The three lowest ³P° levels of H⁻, with the repulsion screened at κ = 0.5

Two electrons move in continuous space around a fixed nucleus of charge 1. In atomic units,
H = p₁²/2 + p₂²/2 − 1/r₁ − 1/r₂ + exp(−0.5r₁₂)/r₁₂.
The ³P° sector has L = 1, odd parity and antisymmetry in the positions of 1 and 2. Its continuum starts at E∞ = −0.5, the 1s energy of H. Enclose its lowest levels E₁ ≤ E₂ ≤ E₃, relative to the binding energies Bₖ = E∞ − Eₖ, taking the bound on E₄ from a homotopy.

Bounds and the final ranges are rounded outwards (lower ends down, upper ends up), but Ritz values along the path to the nearest. Gaps, shortfalls and margins come from the printed numbers, unless stated otherwise.

The start. Dropping exp(−0.5r₁₂)/r₁₂ leaves the hydrogenic H(0), whose lowest ³P° levels are at least −0.62500 (1s2p), −0.55556 (1s3p), −0.53125 (1s4p), −0.52000 (1s5p), −0.51389 (1s6p), −0.51021 (1s7p), −0.50782 (1s8p), −0.50618 (1s9p) and −0.50500 (1s10p).

The homotopy. H(t) = H(0) + t × exp(−0.5r₁₂)/r₁₂ increases with t, so a lower bound on a level holds for all later t. Each step picks a t at which level j is still under the known bound ρ on level j + 1, and bounds level j by Temple's inequality, Eⱼ ≥ ⟨H⟩ − σ²/(ρ − ⟨H⟩), for a function of 161 terms with variance σ². It starts from H(0)'s level 7, and rounds each bound down:
t | known | ⟨H(t)⟩ | σ² | new
1 | E₇ ≥ −0.50782 | −0.509630 | 1.07e-7 | E₆ ≥ −0.50969
1 | E₆ ≥ −0.50969 | −0.512426 | 1.64e-6 | E₅ ≥ −0.51303
1 | E₅ ≥ −0.51303 | −0.517032 | 5.82e-6 | E₄ ≥ −0.51849
So the index falls from 7 to 4, and that level's Ritz value at t = 1 is −0.51846.

The lowest Ritz values along the path, in the homotopy's space of 161 terms:
t | E₁ | E₂ | E₃ | E₄ | E₅
0 | −0.62500 | −0.55556 | −0.53125 | −0.52000 | −0.51389
0.25 | −0.61652 | −0.55349 | −0.53042 | −0.51958 | −0.51365
0.5 | −0.60934 | −0.55160 | −0.52964 | −0.51919 | −0.51342
0.75 | −0.60328 | −0.54986 | −0.52891 | −0.51881 | −0.51320
1 | −0.59814 | −0.54828 | −0.52824 | −0.51846 | −0.51300

Temple and Lehmann. Take the bound on E₄ as ρ = −0.51849. No level lies between E₃ and ρ, so (H − E₃)(H + 0.51849) ≥ 0. Any ψ with ⟨H⟩ < −0.51849 and variance σ² then gives E₃ ≥ ⟨H⟩ − σ²/(−0.51849 − ⟨H⟩). Temple's bound uses the third Rayleigh–Ritz function, and Lehmann's the function that maximizes the right-hand side, among
ψ = [w₂P(Ω) + w₁P(Ω − 2)] exp(−r₁ − 0.13r₂) + [w₂P(Ω − 2) + w₁P(Ω − 3)] exp(−r₁ − 0.36r₂) + w₂P(Ω − 2) exp(−1.5r₁ − 1.5r₂) − (1 ↔ 2),
where wⱼ = xⱼ + iyⱼ, and each P(n) is any polynomial of degree n in r₁, r₂, r₁₂ (absent for n < 0). The table gives the Ritz upper bound, that function's variance, the two lower bounds, and the gap from Lehmann to Ritz.
Ω | terms | Ritz | σ² | Temple | Lehmann | gap/B₃ | seconds
1 | 4 | −0.049 | 0.0864 | – | – | – | 0.03
2 | 13 | −0.5275 | 4.77e-4 | −0.581 | −0.5299 | 0.085 | 0.2
3 | 33 | −0.52812 | 1.32e-4 | −0.542 | −0.52839 | 0.0096 | 0.4
4 | 69 | −0.528230 | 1.93e-5 | −0.5303 | −0.528286 | 0.0020 | 0.8
5 | 126 | −0.5282355 | 2.774e-6 | −0.52853 | −0.528273 | 0.0013 | 2
Up to Ω = 1 the Ritz value exceeds −0.51849, so no lower bound is given. At Ω = 2, by the unrounded values, Lehmann gives up about 0.0056 in ⟨H⟩ to cut σ² from 4.77e-4 to 2.75e-5. Interval arithmetic certifies −0.528273 ≤ E₃ ≤ −0.5282355, and the upper bound gives the scale B₃ ≈ 0.02824.

A certificate of 12 terms:
ψ = (1 − 0.1112r₂ + 0.003719r₂² − 0.00002998r₂³) w₂ exp(−r₁ − 0.13r₂) + (−0.9617 − 0.1363r₂ + 0.0006316r₁₂) w₂ exp(−r₁ − 0.36r₂) + (0.001334) w₁ exp(−r₁ − 0.36r₂) + (−0.02349 − 0.02354r₂ − 0.0266r₁ + 0.006949r₁₂) w₂ exp(−1.5r₁ − 1.5r₂) − (1 ↔ 2)
has ⟨H⟩ ≈ −0.522026 and σ² ≈ 2.2504e-5. Subtracting 2.2504e-5/0.003536 gives E₃ ≥ −0.52840, which is 0.0058 B₃ short of the upper bound. Refitting without each term in turn, with unrounded coefficients, multiplies the shortfall by 5.6, 7.2, 8.9, 7.5, 4.7, 3.6, 1.0, 1.0, 1.1, 1.0, 1.1, 1.0.

Where the slack in E₃ is. By quadrature, each range of the larger distance holds these shares of the Ritz function's probability and variance:
max(r₁, r₂) | probability at Ω = 4 | σ² at Ω = 2 | σ² at Ω = 4
below 0.5 | < 0.1% | 3.8% | 2.4%
0.5 to 4 | 3.1% | 89.8% | 78.1%
4 to 30 | 65.6% | 5.7% | 17.5%
30 to 60 | 31.3% | 0.4% | 1.5%
above 60 | < 0.1% | 0.3% | 0.5%

Level 2. The lower bound on E₃, rounded down, now serves as ρ = −0.5283, with
ψ = [w₂P(Ω) + w₁P(Ω − 2)] exp(−r₁ − 0.48r₂) + w₂P(Ω − 2) exp(−1.5r₁ − 1.5r₂) − (1 ↔ 2).
Ω | terms | Ritz | σ² | Temple | Lehmann | gap/B₂ | seconds
1 | 4 | −0.487 | 0.0190 | – | – | – | 0.03
2 | 12 | −0.5418 | 0.00316 | −0.78 | −0.596 | 1.1 | 0.1
3 | 28 | −0.5474 | 5.90e-4 | −0.579 | −0.5500 | 0.054 | 0.2
4 | 55 | −0.54819 | 1.04e-4 | −0.5535 | −0.54848 | 0.0060 | 0.5
5 | 96 | −0.548275 | 1.07e-5 | −0.54882 | −0.548298 | 4.8e-4 | 1
6 | 154 | −0.5482824 | 9.22e-7 | −0.548329 | −0.5482845 | 4.3e-5 | 2
Up to Ω = 1 the Ritz value exceeds −0.5283, so no lower bound is given. So −0.5482845 ≤ E₂ ≤ −0.5482824, and the upper bound gives the scale B₂ ≈ 0.04828.

A certificate of 11 terms:
ψ = (1 − 0.062r₂ + 0.176r₁₂ + 0.0627r₂² − 0.0277r₁r₂ + 0.0285r₁r₁₂ − 0.0223r₁₂² − 0.0113r₂³ + 0.00321r₁r₂² − 0.0033r₁r₂r₁₂ + 0.000874r₁₂³) w₂ exp(−r₁ − 0.48r₂) − (1 ↔ 2)
has ⟨H⟩ ≈ −0.54617 and σ² ≈ 9.12e-5. Subtracting 9.12e-5/0.01787 gives E₂ ≥ −0.5513, which is 0.063 B₂ short of the upper bound. Refitted without each term in turn, the shortfall grows by factors of 10, 1.1, 4.4, 3.1, 1.5, 1.6, 2.9, 17, 1.2, 1.3, 1.9.

What mattered for E₂. With the space at Ω = 5 restricted in one way at a time, the unrounded bounds lie this far from the unrounded Ritz value at Ω = 6, in units of B₂:
restriction | terms | Ritz above | Lehmann below
full space | 96 | 1.4e-4 | 3.2e-4
without exp(−1.5r₁ − 1.5r₂) | 76 | 4.0e-4 | 9.2e-4
no r₁₂ in P | 41 | 0.0027 | 0.10
even powers of r₁₂ in P | 60 | 6.6e-4 | 0.067
P linear in r₁₂ | 68 | 2.3e-4 | 0.015
P quadratic in r₁₂ | 84 | 1.4e-4 | 0.0012
only the factor w₂ | 76 | 1.7e-4 | 4.6e-4

Level 1. The lower bound on E₂, rounded down, now serves as ρ = −0.5483, with
ψ = [w₂P(Ω) + w₁P(Ω − 2)] exp(−r₁ − 0.72r₂) + w₂P(Ω − 2) exp(−1.5r₁ − 1.5r₂) − (1 ↔ 2).
Ω | terms | Ritz | σ² | Temple | Lehmann | gap/B₁ | seconds
0 | 1 | −0.531 | 0.0272 | – | – | – | 0.01
1 | 4 | −0.587 | 0.00497 | −0.72 | −0.648 | 0.62 | 0.03
2 | 12 | −0.5969 | 0.00132 | −0.625 | −0.6004 | 0.036 | 0.1
3 | 28 | −0.59804 | 1.88e-4 | −0.6019 | −0.59832 | 0.0029 | 0.2
4 | 55 | −0.598139 | 1.52e-5 | −0.59845 | −0.598162 | 2.3e-4 | 0.5
5 | 96 | −0.5981446 | 1.13e-6 | −0.598168 | −0.5981472 | 2.6e-5 | 1
6 | 154 | −0.59814495 | 6.27e-8 | −0.5981463 | −0.59814520 | 2.5e-6 | 3
Up to Ω = 0 the Ritz value exceeds −0.5483, so no lower bound is given. At Ω = 2, by the unrounded values, Lehmann gives up about 0.0014 in ⟨H⟩ to cut σ² from 0.00132 to 2.23e-4. So −0.59814520 ≤ E₁ ≤ −0.59814495, and the upper bound gives the scale B₁ ≈ 0.09814.

A certificate of 10 terms:
ψ = (r₂ + 0.52r₁₂ − 0.086r₁r₂ + 0.095r₁r₁₂ − 0.039r₁₂² + 0.029r₂³) w₂ exp(−r₁ − 0.72r₂) + (−0.17r₂ + 0.23r₁₂) w₁ exp(−r₁ − 0.72r₂) + (1.5 + 0.56r₁) w₂ exp(−1.5r₁ − 1.5r₂) − (1 ↔ 2)
has ⟨H⟩ ≈ −0.59721 and σ² ≈ 1.29e-4. Subtracting 1.29e-4/0.04891 gives E₁ ≥ −0.5999, which is 0.018 B₁ short of the upper bound. Refitted without each term in turn, the shortfall grows by factors of 16, 5.7, 2.0, 2.1, 2.9, 12, 1.8, 1.8, 6.4, 1.7.

Uncertified moments of three trial functions for E₁, where a cusp is the mean logarithmic slope of ψ at contact:
function | Ritz, Ω = 2 | Lehmann, Ω = 2 | Ritz, Ω = 6
⟨r₁⟩ = ⟨r₂⟩ | 3.754 | 3.515 | 3.980
⟨r₁₂⟩ | 6.316 | 5.879 | 6.751
⟨1/r₁₂⟩ | 0.1855 | 0.1992 | 0.1774
cusp in r₁ (Kato's value: −1) | −1.012 | −1.001 | −1.000

What the starting level buys:
start at t = 0 | steps in t | E₄ ≥ | margin over E₃'s upper bound, in B₃
E₄ ≥ −0.52 | none | −0.52 | 0.29
E₅ ≥ −0.51389 | 1 | −0.51852 | 0.34
E₆ ≥ −0.51021 | 1, 1 | −0.5185 | 0.34
E₇ ≥ −0.50782 | 1, 1, 1 | −0.51849 | 0.35
E₈ ≥ −0.50618 | 1, 1, 1, 1 | −0.51849 | 0.35
E₉ ≥ −0.505 | 1, 1, 1, 1, 1 | −0.51849 | 0.35

What follows. One unit of energy is about 27.211 eV, and the approximate values come from the lower ends. The last 2 columns show how far each lower bound falls short of the best upper one, divided by that level's scale.
k | Bₖ | ≈ Bₖ in eV | H(0) | Lehmann
1 | 0.09814495 to 0.09814520 | 2.67 | 0.27 | 2.5e-6
2 | 0.0482824 to 0.0482845 | 1.31 | 0.15 | 4.3e-5
3 | 0.0282355 to 0.0282730 | 0.768 | 0.11 | 0.0013
The fourth ³P° level is bound by at most 0.019.